Gap of an XYZ ferromagnet at its factorizing field on the stack of honeycomb layers

Spins ½ sit on the stack of honeycomb layers (each site has 3 in-plane bonds and 2 interlayer bonds). H sums a term h over the bonds: P + (2/3)Q on in-plane bonds and (1/2)P + (1/2)Q on interlayer bonds, where P projects on 2|↑↑⟩ − 3|↓↓⟩ and Q on the singlet. Bound the least nonzero level Δ in the limit of large tori.

All bounds are rounded outwards (lower ones down, upper ones up). The percentage width comes from the printed bounds.

In Pauli matrices, h = 5/12 − (31/78)XX′ + (5/78)YY′ + (1/12)ZZ′ − (5/52)(Z + Z′) on in-plane bonds and h = 1/4 − (25/104)XX′ − (1/104)YY′ − (5/104)(Z + Z′) on interlayer bonds. The two uniform products of |↑⟩ ± (√6/3)|↓⟩ have zero energy, and overlap by 1/5 per site.

Upper bounds. Call one ground state's spin 0 and the orthogonal spin 1. Then h on in-plane bonds gives 01 the energy 31/39 and 11 the energy 1/13, with amplitude 5/39 for 01 ↔ 10 and −√6/13 for 01 ↔ 11; h on interlayer bonds gives 01 the energy 25/52 and 11 the energy 1/26, with amplitude −1/52 for 01 ↔ 10 and −√6/26 for 01 ↔ 11. Waves of a few flips become orthogonal to both ground states on large tori. One flip spread evenly over all sites costs 3 × 12/13 + 2 × 6/13 = 48/13. The normalized uniform waves of one flip, two on in-plane bonds and two on interlayer bonds have the matrix [[48/13,−6/13,−√6/13], [−6/13,202/39,0], [−√6/13,0,75/13]], whose lowest level gives Δ ≤ 3.55. The best one-flip Bloch wave found gives Δ ≤ 2.924. Bloch waves of all configurations within 1 move of one flip (7 per cell, 0.04 s) give 2.911, and 99.6% of the best one's weight is on single flips. Allowing up to 4 moves gains nothing in the first 4 digits.

Lower bounds come from H² ≥ γH. In H², products of disjoint bonds are ≥ 0, and adjacent ones obey {h,h′} ≥ −c(h + h′), with c set by the worse parity sector of three spins:
in-plane then in-plane, on ↓↑↑, ↑↓↑, ↑↑↓, ↓↓↓: h + h′ = [[25,−13,0,−18], [−13,26,−13,0], [0,−13,25,−18], [−18,0,−18,54]]/39, {h,h′} = [[312,−325,493,−720], [−325,338,−325,468], [493,−325,312,−720], [−720,468,−720,1458]]/1521, c = 181/975
in-plane then interlayer, on ↑↑↑, ↓↓↑, ↓↑↓, ↑↓↓: h + h′ = [[72,−72,0,−36], [−72,147,−39,0], [0,−39,91,−52], [−36,0,−52,106]]/156, {h,h′} = [[192,−378,390,−300], [−378,702,−520,385], [390,−520,338,−403], [−300,385,−403,468]]/2028, c = 0.1304 ≤ 0.131
interlayer then interlayer, on ↑↑↑, ↓↓↑, ↓↑↓, ↑↓↓: h + h′ = [[16,−12,0,−12], [−12,31,−13,0], [0,−13,26,−13], [−12,0,−13,31]]/52, {h,h′} = [[128,−252,312,−252], [−252,468,−403,313], [312,−403,338,−403], [−252,313,−403,468]]/2704, c = 5/52
Also (2/3)h ≤ h² ≤ h on in-plane bonds and h² = (1/2)h on interlayer bonds. So the weakest bonds, the in-plane ones, are left with γ = 2/3 − 4 × 181/975 − 4 × 0.131 ≈ −0.60, which proves nothing.

Knabe's argument squares the star of bonds at each site, which counts each adjacent pair once and each h² twice. The star of 5 has gap ≥ 0.475. Then the weakest bonds, the in-plane ones, are left with γ = 0.475 + 0.475 − 1 ≈ −0.050, which proves nothing.
The squares of bonds have gap ≥ 0.867 (a root of 2028x⁴ − 13858x³ + 33500x² − 34027x + 12207). Square each instead, correct the count of h², and pay c for the adjacent pairs left over. Then the weakest bonds, the in-plane ones, are left with γ = 2 × 0.867 − 1 − 4 × 181/975 ≈ −0.0086, which proves nothing.

A semidefinite program instead splits H² − γH, sharing out its nearby products and each P and Q among clusters so that every cluster's operator is ≥ 0:
clusters added | shapes so far | unknown weights | Δ ≥ | seconds
three connected sites | 3 | 8 | fails (≈ −0.44) | 0.02
a site with its neighbours and all their mutual bonds | 4 | 15 | 0.448 | 0.06
loops of 4 and 6 sites | 6 | 27 | 1.61 | 0.1
all connected sets of 4 | 16 | 90 | 1.61 | 0.2
all connected sets of 5 | 46 | 449 | 1.71 | 1
two loops with a common bond, up to 7 sites | 48 | 477 | 2.851 | 1
Without the products of disjoint bonds, the last row would give 0.449.

So 2.851 ≤ Δ ≤ 2.911, a width of 2.1% of the upper bound.